Proving Temple's hypothesis for ¹Σ⁺, ³Σ⁺ and ³Π in BeHeH⁵⁺ (line with spacings R and 3R/2, R = 1 bohr)

Two electrons move in the continuum around fixed nuclei: He, Be and H lie on a line in that order, with spacings R and 3R/2, where R = 1. In atomic units Ĥ = h₁ + h₂ + 1/r₁₂, with h = −∇²/2 − 2/r_He − 4/r_Be − 1/r_H. Energies omit the nuclear repulsion, 8/1 + 4/1.5 + 2/2.5 ≈ 11.467. The point group is C∞v, of whose rotations about the z axis only multiples of 45° are used to sort the states. In each of the sectors ¹Σ⁺ (totally symmetric), ³Σ⁺ and ³Π (transforming like x), the levels are E₀ ≤ E₁ ≤ …, with each multiplet counted once. How much repulsion must a bound on E₁ keep for Temple's inequality to bound E₀?

Bounds are rounded outwards (lower ones and ρ down, upper ones up). Gaps and widths come from the printed numbers, and the gaps are rounded up.

For a normalized ψ of K symmetrized correlated Gaussians, λ = ⟨Ĥ⟩ is an upper bound and r = (Ĥ − λ)ψ is the residual. If λ < ρ ≤ E₁, then (Ĥ − E₀)(Ĥ − ρ) ≥ 0, which gives Temple's E₀ ≥ λ − ‖r‖²/(ρ − λ). Even with half its kinetic energy, h is certified to stay above −20. So with T the electrons' kinetic energy and any s > 0, Ĥ + c ≥ (T + s)/2 for c = 40 + s/2. Dividing the product by Ĥ + c discounts the residual's short wavelengths, and gives the weighted bound E₀ ≥ λ − μ(ρ + c)/(ρ − λ) for a certified μ ≥ 2⟨r|(T + s)⁻¹|r⟩. Both norms are rounded up far enough to cover the rounding of λ.

The states of h below −1.21 are counted by the eigenvalues above 1 of its Birman–Schwinger kernel. Expanding that in 1950 Sturmians, with a bound on the rest, shows that eigenvalue number 31 is at most 0.955, so there are only 30: 10×σ + 6×π + 3×δ + φ. Gaussian orbitals |i⟩ approximate those, and 3×σ + 2×π more, marked °, allow for correlation. Bounds on their residuals prove h ≥ Σ eᵢ|i⟩⟨i| − 1.21(1 − P), where P projects on all 37. These are the main ones used below, with their radius about the centre of charge, their mean inverse distance from each kind of centre (which shows where they sit) and their e:

orbital | √⟨r²⟩ | ⟨1/r_He⟩ | ⟨1/r_Be⟩ | ⟨1/r_H⟩ | e
1σ | 0.440 | 1.05 | 3.96 | 0.65 | −10.704
2σ | 1.05 | 2.29 | 1.25 | 0.46 | −5.833
1π | 1.13 | 0.87 | 1.16 | 0.56 | −4.144
3σ | 1.40 | 0.58 | 1.10 | 1.14 | −4.085
4σ | 1.6 | 0.82 | 0.79 | 0.77 | −2.968
2π | 1.8 | 0.71 | 0.69 | 0.57 | −2.570
5σ | 2.1 | 0.83 | 0.72 | 0.44 | −2.556
6σ | 2.5 | 0.49 | 0.67 | 0.66 | −2.148
3π | 2.4 | 0.50 | 0.61 | 0.43 | −2.142
4π | 2.7 | 0.46 | 0.45 | 0.49 | −1.596
5π | 3.4 | 0.40 | 0.40 | 0.34 | −1.455
9σ | 3.7 | 0.44 | 0.40 | 0.28 | −1.439
10σ | 4.3 | 0.29 | 0.38 | 0.37 | −1.274
11σ° | 2.0 | 0.88 | 1.26 | 1.28 | −0.552
12σ° | 1.8 | 1.93 | 1.58 | 0.61 | −0.430
7π° | 1.9 | 1.23 | 1.01 | 0.48 | −0.376
13σ° | 1.7 | 0.76 | 3.50 | 0.68 | 0.272

Without repulsion a configuration has its bare energy, the sum of its e. A state with an electron outside P is only known to lie above −10.704 − 1.21 = −11.914, a ceiling on every bound from these orbitals. Bazley's projection restores part of the repulsion: by Cauchy–Schwarz, 1/r₁₂ is at least the operator that is (Q r₁₂ Q)⁻¹ on a set Q of configurations and 0 elsewhere, so that replacement lowers every level. A bound is set either by an eigenvalue of the matrix inside Q or by something left outside. Q starts from the lowest two configurations. Each later step adds the lowest one outside if that holds the bound down, and otherwise the one that gains most at that step. The first few give a certificate: with their bare energies D on a diagonal and a rounded matrix M ≥ Q r₁₂ Q, completing squares in D + M⁻¹ − x leaves as many negative ones as there are eigenvalues below x. That is done with the exact M⁻¹ and shown rounded, without terms under 0.0005, and rounding M and x can leave it a little below the table's row for the same configurations. The conclusions use each table's last row, and not these short certificates. Each table also shows how far below λ the two bounds on E₀ fall with that ρ, rounded up.

¹Σ⁺ has 13·14/2 (σ⊗σ) + 8·9/2 (π⊗π) + 3·4/2 (δ⊗δ) + 1·2/2 (φ⊗φ) = 134 configurations. With K = 256 (29 s), λ = −19.0902256, ‖r‖² = 0.963, s = 10, c = 45 and μ = 1.65×10⁻⁶.

added to Q | its bare energy | ρ set by | ρ | ρ − λ | Temple gap | weighted gap
nothing |  | 1σ 2σ | −16.537 | 2.5532256 | 0.378 | 0.0000184
(1σ)² | −10.704 − 10.704 = −21.408 | 1σ 2σ | −16.537 | 2.5532256 | 0.378 | 0.0000184
1σ 2σ | −10.704 − 5.833 = −16.537 | Q's matrix | −15.536 | 3.5542256 | 0.271 | 0.0000137
1σ 5σ | −10.704 − 2.556 = −13.260 | Q's matrix | −15.499 | 3.5912256 | 0.269 | 0.0000136
1σ 11σ° | −10.704 − 0.552 = −11.256 | Q's matrix | −15.486 | 3.6042256 | 0.268 | 0.0000136
1σ 9σ | −10.704 − 1.439 = −12.143 | Q's matrix | −15.471 | 3.6192256 | 0.267 | 0.0000135
1σ 12σ° | −10.704 − 0.430 = −11.134 | Q's matrix | −15.456 | 3.6342256 | 0.265 | 0.0000135
all 134 |  | Q's matrix | −15.402 | 3.6882256 | 0.262 | 0.0000133

Dropping the repulsion already gives ρ > λ. For the first three, with x = −15.501:

rows of M | rows of M⁻¹, to four decimals | diagonal of D + M⁻¹ − x
0.555  −0.114  −0.019 | 1.8482  0.2175  0.0490 | −4.0588
−0.114  1.033  −0.286 | 0.2175  1.0339  0.1510 | −0.0021
−0.019  −0.286  1.986 | 0.0490  0.1510  0.5257 | 2.7667

The quadratic form is about −4.059(v₁ − 0.054v₂ − 0.012v₃)² + 2.767(v₃ + 0.056v₂)² + 0.0010v₂². Outside Q nothing is below 1σ 3σ at −14.789, so E₁ ≥ −15.501, against the table's −15.499.

³Σ⁺ has 13·12/2 (σ⊗σ) + 8·7/2 (π⊗π) + 3·2/2 (δ⊗δ) = 109 configurations. With K = 256 (30 s), λ = −15.5470993, ‖r‖² = 0.894, s = 10, c = 45 and μ = 4.87×10⁻⁶.

added to Q | its bare energy | ρ set by | ρ | ρ − λ | Temple gap | weighted gap
nothing |  | 1σ 3σ | −14.789 | 0.7580993 | 1.18 | 0.0001941
1σ 2σ | −10.704 − 5.833 = −16.537 | 1σ 3σ | −14.789 | 0.7580993 | 1.18 | 0.0001941
1σ 3σ | −10.704 − 4.085 = −14.789 | Q's matrix | −14.055 | 1.4920993 | 0.600 | 0.0001011
1σ 6σ | −10.704 − 2.148 = −12.852 | Q's matrix | −14.030 | 1.5170993 | 0.590 | 0.0000995
1σ 13σ° | −10.704 + 0.272 = −10.432 | Q's matrix | −14.019 | 1.5280993 | 0.586 | 0.0000988
1σ 10σ | −10.704 − 1.274 = −11.978 | Q's matrix | −14.006 | 1.5410993 | 0.581 | 0.0000980
2σ 3σ | −5.833 − 4.085 = −9.918 | Q's matrix | −14.001 | 1.5460993 | 0.579 | 0.0000977
all 109 |  | Q's matrix | −13.981 | 1.5660993 | 0.571 | 0.0000965

Dropping the repulsion already gives ρ > λ. For the first three, with x = −14.031:

rows of M | rows of M⁻¹, to four decimals | diagonal of D + M⁻¹ − x
1.132  −0.031  0.026 | 0.8840  0.0182  −0.0069 | −1.6220
−0.031  1.363  −0.376 | 0.0182  0.7679  0.1226 | 0.0099
0.026  −0.376  2.352 | −0.0069  0.1226  0.4448 | 1.6238

The quadratic form is about 1.624(v₃ − 0.004v₁ + 0.075v₂)² − 1.622(v₁ − 0.012v₂)² + 0.0009v₂². Outside Q nothing is below 1σ 4σ at −13.672, so E₁ ≥ −14.031, against the table's −14.030.

³Π has 13·8 (σ⊗π) + 8·3 (π⊗δ) + 3·1 (δ⊗φ) = 131 configurations. With K = 256 (45 s), λ = −13.869995, ‖r‖² = 1.46, s = 10, c = 45 and μ = 2.09×10⁻⁵. This ψ also reaches ³Φ, which Bazley's bound puts above −11.914.

added to Q | its bare energy | ρ set by | ρ | ρ − λ | Temple gap | weighted gap
nothing |  | 1σ 2π | −13.274 | 0.595995 | 2.45 | 0.001113
1σ 1π | −10.704 − 4.144 = −14.848 | 1σ 2π | −13.274 | 0.595995 | 2.45 | 0.001113
1σ 2π | −10.704 − 2.570 = −13.274 | 1σ 3π | −12.846 | 1.023995 | 1.43 | 0.000657
1σ 3π | −10.704 − 2.142 = −12.846 | Q's matrix | −12.691 | 1.178995 | 1.24 | 0.000573
1σ 5π | −10.704 − 1.455 = −12.159 | Q's matrix | −12.676 | 1.193995 | 1.23 | 0.000566
1σ 7π° | −10.704 − 0.376 = −11.080 | Q's matrix | −12.661 | 1.208995 | 1.21 | 0.000560
1σ 4π | −10.704 − 1.596 = −12.300 | Q's matrix | −12.659 | 1.210995 | 1.21 | 0.000559
all 131 |  | Q's matrix | −12.650 | 1.219995 | 1.20 | 0.000555

Dropping the repulsion already gives ρ > λ. For the first three, with x = −12.692:

rows of M | rows of M⁻¹, to four decimals | diagonal of D + M⁻¹ − x
1.161  −0.045  −0.324 | 0.8977  0.0242  0.1269 | −1.2583
−0.045  1.719  −0.010 | 0.0242  0.5824  0.0060 | 0.0004
−0.324  −0.010  2.294 | 0.1269  0.0060  0.4539 | 0.2999

The quadratic form is about −1.258(v₁ − 0.019v₂ − 0.101v₃)² + 0.313(v₃ + 0.027v₂)² + 0.0006v₂². Outside Q nothing is below 1σ 4π at −12.300, so E₁ ≥ −12.692, against the table's −12.691.

Below, E₀ is enclosed by λ and the smallest gap. Separate Ritz calculations bound E₁ from above. The width of E₀'s enclosure is given relative to the ionization energy (the ion's ground energy, from a separate trial function, less this level's upper bound: −10.701 + 19.090 = 8.389 for ¹Σ⁺, −10.701 + 15.547 = 4.846 for ³Σ⁺, −10.701 + 13.869 = 3.168 for ³Π).

sector | leading configurations of E₀ → E₁ (uncertified) | E₀ | width | E₁ | E₁ − E₀
¹Σ⁺ | (1σ)² (98%) → 1σ 2σ (97%) | [−19.0902389, −19.0902256] | 0.00016% | [−15.402, −15.300] | [3.688, 3.791]
³Σ⁺ | 1σ 2σ (99%) → 1σ 3σ (98%) | [−15.5471958, −15.5470993] | 0.0020% | [−13.981, −13.962] | [1.566, 1.586]
³Π | 1σ 1π (98%) → 1σ 2π (96%) | [−13.870550, −13.869995] | 0.018% | [−12.65, −12.626] | [1.219, 1.245]

The second Ritz value of ψ's Gaussians, −13.960 in ³Σ⁺ and −12.619 in ³Π, is above E₁ and would be a false ρ. The lowest triplet is ³Σ⁺, as the same methods give ³Π ≥ −13.870550, ³Δ ≥ −12.431 and at least −11.914 in every other sector.